Onsager's bound for 43 ions in a round harmonic trap

43 classical point ions move in three dimensions: 25 of kind A (charge q = 1), 10 of kind B (charge q = 2) and 8 of kind C (charge q = 3). A pair at distance r has the energy qq′/r, and the trap gives each particle qρ²/2, where ρ is its distance from the centre. Enclose the lowest energy E₀.

Bounds are rounded outwards (lower ones down, upper ones up). Gaps come from the printed bounds, and shares of the gap are rounded so that they add up.

Onsager's idea is to smear each charge over a ball of radius a. By Newton's theorem that can only lower the repulsions, and it adds the self-energy 3q²/(5a). The result is a charged fluid, whose energy is convex in its density, so it can't lie below the fluid's equilibrium.

The fluid. A layer that encloses the charge y balances at ρ³ = y, and adds (3/2)(y²)^(1/3) per unit charge, whose integral is 0.9(y⁵)^(1/3). Here y runs from 0 to 69, so ρ runs from 0 to 4.1016 and the energy is 1044.699.

Smearing also raises a particle's trap energy by (3/10)qa². The two costs are least at a³ = q, when the ball has the fluid's density, and then total 0.9q²/a. The table uses the unrounded a.
kind | a | cost each | cost in all
A | 1 | 0.9 | 22.500
B | 1.2599 | 2.85732 | 28.573
C | 1.4422 | 5.61623 | 44.930
Subtracting 96.003 gives E₀ ≥ 948.69.

The best of 300 numerical descents gives 948.69 ≤ E₀ ≤ 949.96. Its particles lie at these ρ:
kind | fluid | crystal | 2a | median distance to the nearest particle of any kind
A | 0.00–4.10 | 2 at 1.53–1.63, 23 at 3.40–3.49 | 2.00 | 1.74
B | 0.00–4.10 | 3 at 1.54–1.64, 7 at 3.14–3.22 | 2.52 | 1.91
C | 0.00–4.10 | 1 at 1.42, 7 at 3.01–3.05 | 2.88 | 2.06

Overlapping balls account for 11.6% of the gap (uncertified, from unrounded values): 32 AA pairs within 2.00, the closest at 1.60 (0.9%); 40 AB pairs within 2.26, the closest at 1.84 (2.5%); 45 AC pairs within 2.44, the closest at 1.93 (3.7%); 11 BB pairs within 2.52, the closest at 2.10 (1.1%); 26 BC pairs within 2.70, the closest at 2.30 (3.0%) and 5 CC pairs within 2.88, the closest at 2.52 (0.4%). The rest is the smeared crystal's energy above the fluid's. Relative to the correlation energy, 94.74, by which the crystal undercuts the 1044.699 of the fluid, the gap is 1.3%. Other shapes, each at its best size, do no better:
smearing | lower bound | gap
hollow spheres | 943.90 | 6.4%
Gaussian clouds | 945.43 | 4.8%
balls of one radius, 1.257 | 946.59 | 3.6%

By the virial theorem the trap holds a third of E₀, so in any ground state its energy is between 316.23 and 316.66.